Casimir bounds for Fe₇ as a vertex-sharing double cubane

All 7 sites are Fe³⁺ (s = 5/2). H = Σ J Sᵢ·Sⱼ over 12 bonds (model values, cm⁻¹):
J = 20 on 1–2, 1–3, 1–4, 2–3, 2–4, 3–4, 4–5, 4–6, 4–7, 5–6, 5–7, 6–7
Bound E₀, the lowest of its 279,936 energies, by splitting H into solvable pieces.

Bounds are rounded outwards (lower ones down, upper ones up). Gaps, the slack and its shares come from the printed numbers.

If H is a sum of pieces, E₀ is at least the sum of their lowest eigenvalues. S(A) sums the spins on the sites A, so S(A)² = Σ s(s+1) + 2Σ Sᵢ·Sⱼ. Two such spins of sizes a and b, coupled to c (written a ⊗ b → c), have S(A)·S(B) = [c(c+1) − a(a+1) − b(b+1)]/2. Images are under the 72 symmetries generated by (2 3), (6 7), (5 6), (1 2) and (1 5)(2 6)(3 7).

Minimizing each bond, E₀ ≥ −12×20×(5/2)×(5/2 + 1) = −2100. That would need S₄·S(1,2,3,5,6,7) = −6×8.75 = −52.5, below its minimum −40.

A star is a site with some of its neighbours. A linear program shares the couplings among stars:
  10 S₄·S(1,2,3,5,6,7) ≥ −10×(5/2)×(15 + 1) = −400
  10 S₁·S(2,3,4) ≥ −10×(5/2)×(15/2 + 1) = −212.5; likewise S₂·S(1,3,4), S₃·S(1,2,4), S₅·S(4,6,7), S₆·S(4,5,7) and S₇·S(4,5,6)
Pairs in several pieces get their full J: 2×10 = 20 on 1–2, 1–4 (and pairs equivalent by symmetry). So E₀ ≥ −400 − 6×212.5 = −1675. No weights do better: ⟨Sᵢ·Sⱼ⟩ = −175/24 on 1–2, 1–3, 2–3, 5–6, 5–7, 6–7; −20/3 on 1–4, 2–4, 3–4, 4–5, 4–6, 4–7 obeys all such inequalities at this energy. But it makes S(1,2,3,4)² = 35 + 2×(−3×175/24 − 3×20/3) = −48.75, below its minimum 0.

Adding triangles and tetrahedra:
  10 S(1,2,3,4)² ≥ 0; likewise S(4,5,6,7)²
Subtract the squares' s(s+1) terms, 80×8.75 = 700. So E₀ ≥ −700. Bicliques such as S(1,2)·S(3,4) gain nothing.

S(A)², S(B)² and S(A)·S(B) commute, so mixed pieces are solvable too, bonded or not:
  20 S₄·S(1,2,3,5,6,7) + (90/17) S(1,2,3,5,6,7)² is least at 5/2 ⊗ 4 → 3/2: 20×(−25/2) + (90/17)×20 = −2450/17
  −(180/17) S(1,2,3)·S(5,6,7) + (80/17) S(1,2,3)² + (80/17) S(5,6,7)² is least at 15/2 ⊗ 15/2 → 15: −(180/17)×(225/4) + (80/17)×(255/4) + (80/17)×(255/4) = 75/17
Pairs in several pieces get their full J: 180/17 + 160/17 = 20 on 1–2; 180/17 − 180/17 = 0 on 1–5. Subtract the squares' s(s+1) terms, 60×(35/4) = 525. So E₀ ≥ −2450/17 + 75/17 − 525 = −11300/17.

Any state's mean energy bounds E₀ from above. A collinear state with 2, 4, 5 down frustrates 1–3, 2–4, 4–5, 6–7 and gives −8×125 + 4×125 = −500. In a coupled state Sᵢ acts as gᵢS(A) (projection theorem), with g = 1 at first. Joining A to B adds the energy K times the product S(A)·S(B), where K = Σ J gᵢgⱼ over the bonds between them:
  Align S(3,5) to 5: g = 1/2.
  S₁ with S₂, 5/2 ⊗ 5/2 → 0: product (0 − 8.75 − 8.75)/2 = −8.75, K = 20, energy −175.
  S₆ with S₇, 5/2 ⊗ 5/2 → 0: product (0 − 8.75 − 8.75)/2 = −8.75, K = 20, energy −175.
  S(3,5) with S₄, 5 ⊗ 5/2 → 5/2: product (8.75 − 30 − 8.75)/2 = −15, K = 2×20×(1/2) = 20, energy −300.
So E₀ ≤ −2×175 − 300 = −650, with S = 5/2 carried by S(3,4,5).

method | certified E₀ | relative gap to −650.00
12 bonds | ≥ −2100.00 | 223%
+ 81 stars | ≥ −1675.00 | 158%
+ 10 triangles and tetrahedra | ≥ −700.00 | 7.7%
+ 6 bicliques | ≥ −700.00 | 7.7%
2 pieces as above | ≥ −664.71 | 2.3%
SDP, ⟨O†O⟩ ≥ 0 for O linear in the spins (3 moments, <0.1 s) | ≥ −700.01 | 7.7%
SDP, O quadratic (19 moments, <0.1 s) | ≥ −657.19 | 1.1%
collinear | ≤ −500.00 | 23%
coupled | ≤ −650.00 | 0
matrix-product state (8 multiplets kept, S = 1/2, 0.9 s) | ≤ −649.999 | <0.001%

Uncertified ⟨Sᵢ·Sⱼ⟩, averaged over images, in the matrix-product state (coupled state in brackets): −3.75 (−2.92) on 1–2, −1.67 (−2.50) on 1–4. The last split's slack, −650 + 664.71 = 14.71, divides among its pieces by how far their means in that state (from unrounded correlations) exceed their minima:
piece | mean | minimum | share with images
20 S₄·S(1,2,3,5,6,7) + (90/17) S(1,2,3,5,6,7)² | −136.5 | −2450/17 | 52%
−(180/17) S(1,2,3)·S(5,6,7) + (80/17) S(1,2,3)² + (80/17) S(5,6,7)² | 11.5 | 75/17 | 48%